Quantum Max Cut on a graph with 10 vertices and 15 edges

On 10 qubits, hᵢⱼ = (1 − SWAPᵢⱼ)/2 projects on a singlet. Bound the top eigenvalue λ of Σ hᵢⱼ over the 15 edges 1–2, 1–7, 2–3, 2–5, 3–4, 3–10, 4–5, 5–6, 6–7, 6–8, 7–8, 7–9, 8–9, 8–10, 9–10.

Bounds are rounded outwards (lower ones down, upper ones up). Percentages come from the printed bounds, and the share of λ that the matching achieves is rounded down.

Any state's score bounds λ from below. A maximum cut, {1,3,5,8,9} | {2,4,6,7,10}, misses 6–7, 8–9, and scores 13/2 as a product state. Singlets on the matching 1–2, 3–10, 4–5, 6–8, 7–9 leave 1/4 on the other edges, and score 5 + 10/4 = 7.5.

From above, a star of d edges has Σh ≤ (d+1)/2, so the positive parts of 2⟨h⟩ − 1 form a fractional matching. Its dual, yᵢ + yⱼ ≥ 1 with y = 1/2 on every vertex, gives λ ≤ (15 + 5)/2 = 10.

Squares of Hermitian operators are nonnegative, and expand by h² = h and {hᵢⱼ, hᵢₖ} = (hᵢⱼ + hᵢₖ − hⱼₖ)/2.
  (3 − 2(h₁,₂ + h₁,₇))² = 9 − 6(h₁,₂ + h₁,₇) − 2h₂,₇, weight 3
  (3 − 2h₁,₂ − (h₂,₃ + h₂,₅))² = 9 − 6h₁,₂ − 3.5(h₂,₃ + h₂,₅) − (h₁,₃ + h₁,₅) − 0.5h₃,₅, weight 10
  (7 − 2h₂,₃ − 4(h₃,₄ + h₃,₁₀))² = 49 − 16h₂,₃ − 28(h₃,₄ + h₃,₁₀) − 4(h₂,₄ + h₂,₁₀) − 8h₄,₁₀, weight 3
  (7 − 2h₂,₅ − 4(h₄,₅ + h₅,₆))² = 49 − 16h₂,₅ − 28(h₄,₅ + h₅,₆) − 4(h₂,₄ + h₂,₆) − 8h₄,₆, weight 3
  (4 − 2h₁,₇ − 3h₇,₉)² = 16 − 9h₁,₇ − 12h₇,₉ − 3h₁,₉, weight 7
  (3 − 2(h₆,₇ + h₆,₈ + h₇,₈))² = 9 − 6(h₆,₇ + h₆,₈ + h₇,₈), weight 14
  (3 − 2(h₈,₉ + h₈,₁₀ + h₉,₁₀))² = 9 − 6(h₈,₉ + h₈,₁₀ + h₉,₁₀), weight 14
The weighted sum is ≥ 0, with constant 3×9 + 10×9 + 3×49 + 3×49 + 7×16 + 14×9 + 14×9 = 775. Dropping non-edges, each coefficient of −h should reach 84:
  1–2: 3×6 + 10×6 = 78, short by 6
  1–7: 3×6 + 7×9 = 81, short by 3
  2–3: 10×3.5 + 3×16 = 83, short by 1
  2–5: 10×3.5 + 3×16 = 83, short by 1
  3–4: 3×28 = 84
  3–10: 3×28 = 84
  4–5: 3×28 = 84
  5–6: 3×28 = 84
  6–7: 14×6 = 84
  6–8: 14×6 = 84
  7–8: 14×6 = 84
  7–9: 7×12 = 84
  8–9: 14×6 = 84
  8–10: 14×6 = 84
  9–10: 14×6 = 84
Since h ≤ 1, λ ≤ (775 + 11)/84 < 9.3572.

Diagonalization certifies 8.69409 ≤ λ ≤ 8.69410. Measured from the lower end, the stars are 15% off and these squares 7.6%. At level k of a hierarchy, a semidefinite program finds the best sum of squares of degree-k polynomials in Paulis or swaps:
  Pauli level 1 (45 moments): λ ≤ 12.2172, 41% off
  swap level 1 (675 moments, 0.2 s): λ ≤ 8.8652, 2.0% off
  Pauli level 2 (675 moments, 0.3 s): λ ≤ 8.7330, 0.45% off
  swap level 1 plus products of two edges (2423 moments, 5 s): λ ≤ 8.69410, <0.001% off

Uncertified ⟨h⟩ at swap level 1 (in brackets, the top eigenstate): 0.73 (0.71) on 1–2, 0.66 (0.64) on 1–7, 0.60 (0.60) on 2–3, 0.58 (0.57) on 2–5, 0.69 (0.70) on 3–4, 0.65 (0.61) on 3–10, 0.71 (0.71) on 4–5, 0.62 (0.59) on 5–6, 0.33 (0.24) on 6–7, 0.77 (0.82) on 6–8, 0.33 (0.36) on 7–8, 0.74 (0.76) on 7–9, 0.28 (0.22) on 8–9, 0.55 (0.51) on 8–10, 0.61 (0.65) on 9–10. The relaxation puts 4.014 on the 10 pairs within {6…10}, where a total spin ≥ 1/2 allows (5 − 1)(5 + 3)/8 = 4. That constraint alone gives 8.8641, closing 1% of the gap.

Total spin 5 scores 0. For each lower total spin S, the top eigenvalue, and its bound from swap level 1 with ⟨hS²⟩ = S(S+1)⟨h⟩ imposed:
  S = 4, irrep [9,1], dimension 10 − 1 = 9: 2.790; bound 2.875
  S = 3, irrep [8,2], dimension 45 − 10 = 35: 5.260; bound 5.462
  S = 2, irrep [7,3], dimension 120 − 45 = 75: 7.103; bound 7.345
  S = 1, irrep [6,4], dimension 210 − 120 = 90: 8.268; bound 8.487
  S = 0, irrep [5,5], dimension 252 − 210 = 42: 8.694; bound 8.828
Only S = 0 has a bound reaching λ.

By the printed squares alone, the matching achieves 7.5/9.3572 ≥ 80.1% of λ.